How a Zeeman field on N8 polarizes the rest of CH₂CHCHCHCHCHCHNH

C₇H₉N is the planar all-trans zigzag CH₂–CH–CH–CH–CH–CH–CH–NH, numbered 1 to 8 in that order. Its chain bonds lie in the yz plane at ±30° to +y, with the even atoms towards +z, and all its angles are 120°, with the zigzag continued by the H on N8. It has C1–C2 = 1.35, C2–C3 = 1.45, C3–C4 = 1.36, C4–C5 = 1.45, C5–C6 = 1.36, C6–C7 = 1.46, C7–N8 = 1.28, C–H = 1.09 and N–H = 1.01 Å. Ĥ is the Coulomb Hamiltonian of 8 π electrons (50 more are frozen) in 8 orbitals: π₁² π₂² π₃² π₄² of Hartree–Fock (RHF) in cc-pVDZ, and the 4 virtual π combinations closest to the STO-3G space. Its rounded integrals define a finite-basis problem, not the continuum one. Energies are in Eh, with totals counted from E(RHF) = −324.718 Eh. The Fock levels are π₁ −0.488 (19% each on C6 and C7), π₂ −0.451 (20% each on C3 and N8), π₃ −0.381, π₄ −0.286 (21% on C6), π₅ 0.145 (19% on C3), π₆ 0.257, π₇ 0.355 and π₈ 0.417. Percentages are uncertified weights of orbitals on atoms and, below, of vectors in excitations i → a of the RHF determinant (only the largest are listed).

ψ is the lowest of 1764 ¹A′ states (in Cs), with energy E₀. Let O_b be the π spin S_z on atom b, in Löwdin-orthogonalized projections of the valence STO-3G functions. Adding −εO_a to Ĥ, where a is N8, changes ⟨O_b⟩ by εR_b to first order. Bound R_b, first when b is C4. Bounds are rounded outwards. Widths are taken from the printed bounds; other table entries, intermediate steps and diagnostics use unrounded values.

As an exception, the self-response's ratio to the uncoupled one comes from the printed numbers. Its range is rounded outwards.

R_b = 2⟨f|K⁻¹|g⟩, where K = Ĥ − E₀, and f and g are O_aψ and O_bψ, both triplets. An untimed diagonalization, then verified, supplies ψ and the gap in K ⪰ Δ for each symmetry in which f has a part:
symmetry | states | lowest state | Δ | f consists of | ‖f‖ | ‖g‖ | ⟨f, g⟩
³A′ | 2352 | 69% π₄ → π₅ | 0.140 | 12% π₂ → π₆ and 9.9% π₃ → π₆ | 0.4115 | 0.4056 | 0.0035

For any x and y, with residuals r = f − Kx and s = g − Ky, J = ⟨f, y⟩ + ⟨x, s⟩ is off by ⟨r|K⁻¹|s⟩. As ‖2K⁻¹ − 1/Δ‖ ≤ 1/Δ, R_b lies in 2J + (⟨r, s⟩ ± ‖r‖‖s‖)/Δ (Barnsley–Robinson). With x = y = 0 this is (0.003492 ± 0.4115×0.4056)/0.140 ≈ [−1.17, 1.22]. Taking x = f/ω, with f's mean excitation energy ω = 0.219, and y likewise, gives 0.0588 + (0.002953 ± 0.1111×0.2032)/0.140 ≈ [−0.09, 0.25]. Later rows make J stationary in larger spaces: the span of O_cψ over all atoms c, or excitations of the determinant. Widths are relative to the uncertified R_b = 0.113.
x and y | dimension | ms | 2J | centre shift | ± | R_b | relative width | R_a
x = y = 0 | 0 | 53 | 0 | 0.025 | 1.192 | [−1.17, 1.22] | 2120% | [0.00, 2.42]
x ∝ f, y ∝ g | 1 | 64 | 0.059 | 0.021 | 0.161 | [−0.09, 0.25] | 301% | [1.54, 1.73]
span of all O_cψ | 7 | 65 | 0.1134 | −0.0006 | 0.0353 | [0.077, 0.149] | 64% | [1.617, 1.670]
singles | 16 | 120 | 0.05 | 0.115 | 1.413 | [−1.25, 1.58] | 2500% | [1.04, 3.90]
up to doubles | 172 | 120 | 0.047 | 0.119 | 1.411 | [−1.25, 1.58] | 2500% | [1.08, 3.94]
up to triples | 748 | 170 | 0.107 | 0.031 | 0.261 | [−0.13, 0.40] | 469% | [1.58, 2.08]
up to quadruples | 1604 | 370 | 0.107 | 0.031 | 0.21 | [−0.08, 0.35] | 381% | [1.59, 2.00]
up to quintuples | 2180 | 620 | 0.1127 | 0.0007 | 0.007 | [0.106, 0.121] | 13% | [1.628, 1.641]

The 7 vectors made from the correlated ψ give an interval 39 times narrower than the 172 excitations of the determinant.

For all atoms, beside the uncertified sum over uncoupled RHF orbitals:
b | bonds from N8 | ⟨f, g⟩ | uncoupled | x ∝ f, y ∝ g | span of all O_cψ | up to quintuples | first of all the trial spaces to fix the sign
N8 | 0 | 0.1693 | 0.372 | [1.54, 1.73] | [1.617, 1.670] | [1.628, 1.641] | x ∝ f, y ∝ g
C7 | 1 | −0.1537 | −0.308 | [−1.56, −1.27] | [−1.438, −1.381] | [−1.407, −1.395] | x ∝ f, y ∝ g
C6 | 2 | 0.0110 | 0.010 | [0.13, 0.48] | [0.279, 0.348] | [0.308, 0.323] | x ∝ f, y ∝ g
C5 | 3 | −0.0220 | −0.055 | [−0.57, −0.24] | [−0.477, −0.405] | [−0.450, −0.435] | x ∝ f, y ∝ g
C4 | 4 | 0.0035 | 0.001 | [−0.09, 0.25] | [0.077, 0.149] | [0.106, 0.121] | span of all O_cψ
C3 | 5 | −0.0068 | −0.016 | [−0.32, 0.03] | [−0.216, −0.145] | [−0.188, −0.173] | span of all O_cψ
C2 | 6 | 0.0012 | 0.0002 | [−0.12, 0.17] | [0.015, 0.063] | [0.033, 0.046] | span of all O_cψ
C1 | 7 | −0.0026 | −0.005 | [−0.16, 0.04] | [−0.102, −0.055] | [−0.086, −0.071] | span of all O_cψ

The signs provably alternate with the number of bonds. By the best bounds on R_a, the self-response is 4.37 to 4.42 times the uncoupled one.